7 repelling beads joined by 10 springs

Classical beads a to g move in three dimensions. Each of the springs ab, ag, bc, bd, cd, cf, cg, de, dg, ef has the energy r²/2, and each of the 21 pairs of beads adds 1/r³, r being their distance. Springs can cross. Enclose the lowest energy E₀.

Bounds are rounded outwards (lower ones down, upper ones up), the best c down, and energies in other dimensions up. Gaps come from the printed bounds.

For any w > 0, 1/r³ ≥ m(w) − wr²/2 with m = (5/2)(w/3)^(3/5), and equality at w = 3/r⁵. Giving each pair a weight w leaves Σ m(w) plus a quadratic form in the positions, with the matrix Ω = L − L(w), where L is the springs' graph Laplacian and L(w) that of the weights. So Ω ⪰ 0 proves E₀ ≥ Σ m(w).

Equal weights. The degrees are 2, 3, 4, 4, 2, 2, 3, and det(λ − L) = λ(λ − 1)(λ − 3)(λ² − 8λ + 14)². Its lowest nonzero root, 1, must cover the eigenvalue 7w of L(w), so w = 0.1428 (rounded down) and E₀ ≥ 8.44.

Paths. There are 10, 9, 2 pairs at graph distances D = 1, 2, 3. Try w = c/D⁵. By Cauchy–Schwarz a pair's r² is at most D times the sum of r² along a shortest path, so it loads each spring there by c/D⁴, shared equally among such paths. The loads, divided by c, are
cf de: 1 + 3/16 + 1/81 = 1.1998
bc bd cg dg: 1 + (11/6)/16 + (1/2)/81 = 1.1208
ab ag: 1 + (4/3)/16 + 1/81 = 1.0957
cd ef: 1 + 1/16 = 1.0625
Loads up to 1 keep Ω ⪰ 0, so c ≈ 0.833. The unrounded c gives m ≈ 1.1593, 0.1449, 0.0429 and E₀ ≥ 12.98. Testing Ω directly allows c = 0.8853, for 13.46.

Free weights. E is convex in the Gram matrix of the beads, so its minimum in 6 dimensions is easy to find, and its unrounded distances give the best w, here rounded down.
pairs | D | r | w | m
ab ag | 1 | 1.305 | 0.792 | 1.1244
bc bd cg dg | 1 | 1.311 | 0.773 | 1.1081
cd | 1 | 1.240 | 1.02 | 1.3087
cf de | 1 | 1.332 | 0.714 | 1.0565
ef | 1 | 1.295 | 0.824 | 1.1514
ac ad | 2 | 1.971 | 0.1 | 0.3248
be bf eg fg | 2 | 2.399 | 0.0377 | 0.1809
bg | 2 | 1.593 | 0.292 | 0.6179
ce df | 2 | 1.839 | 0.142 | 0.4009
ae af | 3 | 3.267 | 0.00805 | 0.0716
Ω has the diagonal 0.2, 0.295, 0.478, 0.478, 0.237, 0.237, 0.295, and exact elimination finds only the positive pivots 0.200, 0.08, 0.235, 0.02, 0.007, 0.002. So E₀ ≥ 14.190. Weights of 14 digits (<0.01 s) give 14.206080, and with the best of 150 descents in 3D,
14.206080 ≤ E₀ ≤ 14.206081.

Relative to the upper bound, the gap is 41% with equal weights, 8.6% with paths, 5.3% with the best c and under 0.0001% with free weights. The relaxed optimum spans 3 dimensions (numerically), with Σx² = 8.34, 1.61, 1.27 along its principal axes. The best energies found in 1D (22.2981) and in 2D (14.9213) obey the same bound.